Inner projections for a two-electron quantum dot

Two electrons in ℝ² have H = ½(p₁² + p₂² + r₁² + r₂²) + V in oscillator units, with V = 8/r at distance r. In effective atomic units that is ω = 1/64. E is the lowest level with relative angular momentum 5 (a triplet) and an unexcited centre of mass.

Bounds are rounded outwards (lower ones down, upper ones up). Gaps come from the printed numbers.

Write the state as f(r) times the free r⁵ exp(−r²/4). On f, H = 7 + K + V, and means ⟨…⟩ have the weight r¹¹ exp(−r²/2). Here Krᵏ = k rᵏ − k(k + 10) rᵏ⁻², so Kr = −11/r + r and Kr² = −24 + 2r². Its levels are 0, 2, 4, 6, … ⟨Krᵏ⟩ = 0 and ⟨r⟩ = μ = (693/256)√(π/2) ≈ 3.392761 give ⟨r⁻¹⟩ = (1/11)μ, ⟨r²⟩ = 12, ⟨r³⟩ = 13μ, ⟨r⁴⟩ = 168 and ⟨r⁵⟩ = 195μ.

Schwarz's inequality gives V ≥ |g⟩⟨g|/⟨g²/V⟩ for any g. Choosing g = (K − ε)f makes this weaker repulsion solvable: it lifts as many of K's levels above ε as the quadratic form G = ⟨fg⟩ + ⟨g²/V⟩ has negative directions. Try f = 1 + (8/11)r, with Kf = −8/r + (8/11)r and 1/V = r/8:
⟨f²⟩ = ⟨1 + (16/11)r + (64/121)r²⟩ = 1 + (16/11)μ + 768/121 = 889/121 + (16/11)μ
⟨f Kf⟩ = ⟨−8/r − 64/11 + (8/11)r + (64/121)r²⟩ = −(8/11)μ − 64/11 + (8/11)μ + 768/121 = 64/121
⟨rf²⟩ = ⟨r + (16/11)r² + (64/121)r³⟩ = μ + 192/11 + (832/121)μ = 192/11 + (953/121)μ
⟨rf Kf⟩ = ⟨−8 − (64/11)r + (8/11)r² + (64/121)r³⟩ = −8 − (64/11)μ + 96/11 + (832/121)μ = 8/11 + (128/121)μ
⟨r(Kf)²⟩ = ⟨64/r − (128/11)r + (64/121)r³⟩ = (64/11)μ − (128/11)μ + (832/121)μ = (128/121)μ.
So G ≈ 0.97756 − 13.361ε + 5.5220ε², negative from 0.076 to 2.344. K's next level is 2, so this proves only E − 7 ≥ 2. This f has the exact cusp, so (K + V)f = 64/11 + (8/11)r, with mean 2.36027 and variance 0.0398. Temple's bound would need a mean below the free level 2.

At ε = 2.341, two levels must be lifted:
f = 1 + 0.11r − 0.1r²
g = −1.21/r + 0.059 − 0.14751r + 0.0341r²
⟨fg⟩ ≈ −0.1284
⟨g²/V⟩ ≈ 0.06862;
f = 1 + 0.56r + 0.17r²
g = −6.16/r − 6.421 − 0.75096r − 0.05797r²
⟨fg⟩ ≈ ⟨−6.16/r − 9.8706 − 5.39392r − 1.570078r² − 0.1601264r³ − 0.0098549r⁴⟩ ≈ −57.6299
⟨g²/V⟩ ≈ ⟨4.7432/r + 9.88834 + 6.310134r + 1.294752r² + 0.163549r³ + 0.01088329r⁴ + 0.0004200651r⁵⟩ ≈ 57.6169.
G ≈ [[−0.05978, 0.000968], [0.000968, −0.0130]] is negative definite, so E − 7 ≥ 2.341. Bazley's projection on 1, 2, 4, 8 and 16 of K's eigenfunctions gives 2.000, 2.34110, 2.341444, 2.3415002 and 2.34150400.

Building f from the first n of 1, r, r², …, with Rayleigh–Ritz in the same, encloses E − 7. Gaps are relative to V's shift of this level, about 2.34.
n | lower | upper | gap | time
2 | 2.3390 | 2.3436 | 0.20% | 9 ms
3 | 2.3415022 | 2.3415055 | 0.00014% | 10 ms
4 | 2.3415041638 | 2.3415041698 | 2.6×10⁻⁷% | 10 ms
So 9.3415041638 ≤ E ≤ 9.3415041698.